Cutting a C₂₄H₁₆ hydrocarbon with five hexagons into fragments: lower bounds in the Hubbard model

The molecule is C₂₄H₁₆, with the SMILES c1ccc(-c2cc3cc4ccccc4cc3c3ccccc23)cc1. Its 24 carbons, numbered in that order, have one π orbital each, and the 28 bonds are 1–2–…–22, 23–24, 1–24, 4–23, 5–22, 7–16, 9–14 and 17–22. The Hamiltonian is H = −t Σ hᵢⱼ + U Σ nᵢ↑nᵢ↓, where hᵢⱼ = Σσ (c†ᵢσ cⱼσ + h.c.) hops along a bond. Here t = 1 and U = 4, so energies are in units of t.

We bound E₀, the lowest energy of this finite lattice model with 24 π electrons, using interacting pieces of at most six atoms.

Bounds are rounded outwards (lower ones down, upper ones up), unless marked “about”. Gaps and percentages come from the printed numbers.

From above, the best determinant found, which breaks spin symmetry with |n↑ − n↓| up to 0.78, gives −12.913 and a matrix-product state of bond dimension 300 gives E₀ ≤ −15.792, with a hopping energy of −27.1. For a lower bound, put xᵢ = nᵢ − 1 and qᵢ = xᵢ²/2. Since Σxᵢ = 0, the on-site terms equal 4Σqᵢ. If H is cut into pieces, E₀ is at least the sum of their lowest eigenvalues, each taken over all electron numbers N and spins S (Anderson's bound).

Start with the bonds. Each term is shared equally among those of the 28 pieces that contain it. Like pieces share a row.

piece | how many | N, S | energy ≥
−h₁₂ + 2(q₁ + q₂) | 10 | 2, 0 | −1.23607
−h₃₄ + 2q₃ + (4/3)q₄ | 12 | 2, 0 | −1.33334
−h₄₅ + (4/3)(q₄ + q₅) | 6 | 2, 0 | −1.44152

So E₀ ≥ −10×1.23607 − 12×1.33334 − 6×1.44152 = −37.00990. The pieces' ground states disagree: ⟨q₄⟩ is 0.154 in {3, 4} but 0.171 in {4, 5} (the symmetry-averaged trial state has 0.129). Moving a little of a term to the piece where it contributes the higher energy raises the sum.

The next table tunes the shares, then adds a free-electron piece that spans the whole graph (its minimum is −Σ|one-electron levels|), and then lets overlapping pieces trade terms Sᵢ·Sⱼ, xᵢxⱼ and longer hops that cancel in the sum. A linking piece is a bond that those rings miss, with its neighbours if that makes at most six.

pieces | how many | atoms in each | equal | tuned | free piece | trades | gap/hopping energy | seconds
bonds | 28 | 2 | −37.01 | −36.93 | −28.00 | −28.00 | 45% | 7.1
stars (an atom and its neighbours) | 24 | 3–4 | −22.10 | −19.26 | −19.26 | −19.14 | 12% | 11
connected triples | 40 | 3 | −24.28 | −22.16 | −21.63 | −21.61 | 21% | 21
hexagons with linking pieces | 6 | 6 | −19.72 | −19.11 | −18.99 | −18.81 | 11% | 30
connected sets of four | 66 | 4 | −24.03 | −18.77 | −18.77 | −18.12 | 8.6% | 150
bonds with all their neighbours | 28 | 4–6 | −21.58 | −18.28 | −18.28 | −17.56 | 6.5% | 150

For the bonds with all their neighbours, the three steps remove 57%, 0% and 12% of the equal shares' gap. The connected sets of four end above the hexagons with linking pieces, although the latter have up to six atoms. Without the free piece, the tuned bonds do worse than simply dropping U, which gives about −33.50.

Here is a whole certificate on the hexagons with linking pieces, with the shares from the column “tuned” rounded. A piece's slack is its mean in the trial state less its bound.

piece | copies | N, S | energy ≥ | slack
−(h₁₂ + h₁,₂₄ + h₂₃ + h₂₃,₂₄) − 0.6(h₃₄ + h₄,₂₃) + 4(q₁ + q₂ + q₂₄) + 3.8(q₃ + q₂₃) + 0.5q₄ | 1 | 6, 0 | −3.287 | 0.099
−0.4(h₃₄ + h₄,₂₃) − (h₄₅ + h₅,₂₂) − 0.6h₅₆ + 0.2(q₃ + q₂₃) + 3.5q₄ + 4.2q₅ − 0.1q₆ + 1.2q₂₂ | 1 | 6, 0 | −2.240 | 0.535
−0.4(h₅₆ + h₁₇,₂₂) − (h₆₇ + h₁₆,₁₇) − 0.7h₇,₁₆ − 0.2q₅ + 4.1q₆ + 2.4q₇ + 2.8q₁₆ + 2.3q₁₇ + 0.4q₂₂ | 1 | 5, 1/2 or 7, 1/2 | −2.540 | 1.017
−(h₇₈ + h₈₉ + h₁₄,₁₅ + h₁₅,₁₆) − 0.3h₇,₁₆ − 0.4h₉,₁₄ + 1.6q₇ + 4(q₈ + q₁₅) + 1.7(q₉ + q₁₄) + 1.2q₁₆ | 1 | 6, 0 | −3.605 | 0.747
−(h₉,₁₀ + h₁₀,₁₁ + h₁₁,₁₂ + h₁₂,₁₃ + h₁₃,₁₄) − 0.6h₉,₁₄ + 2.3(q₉ + q₁₄) + 4(q₁₀ + q₁₁ + q₁₂ + q₁₃) | 1 | 6, 0 | −3.692 | 0.544
−(h₁₇,₁₈ + h₁₈,₁₉ + h₁₉,₂₀ + h₂₀,₂₁ + h₂₁,₂₂) − 0.6h₁₇,₂₂ + 1.7q₁₇ + 4(q₁₈ + q₁₉ + q₂₀ + q₂₁) + 2.4q₂₂ | 1 | 6, 0 | −3.760 | 0.389

So E₀ ≥ −3.287 − 2.240 − 2.540 − 3.605 − 3.692 − 3.760 = −19.124. The slacks add up to 3.331, which is this certificate's gap up to rounding, and 31% of that lies in the piece on {5, 6, 7, 16, 17, 22}. The best entry in the table of all the cuts gives −17.56 ≤ E₀ ≤ −15.792.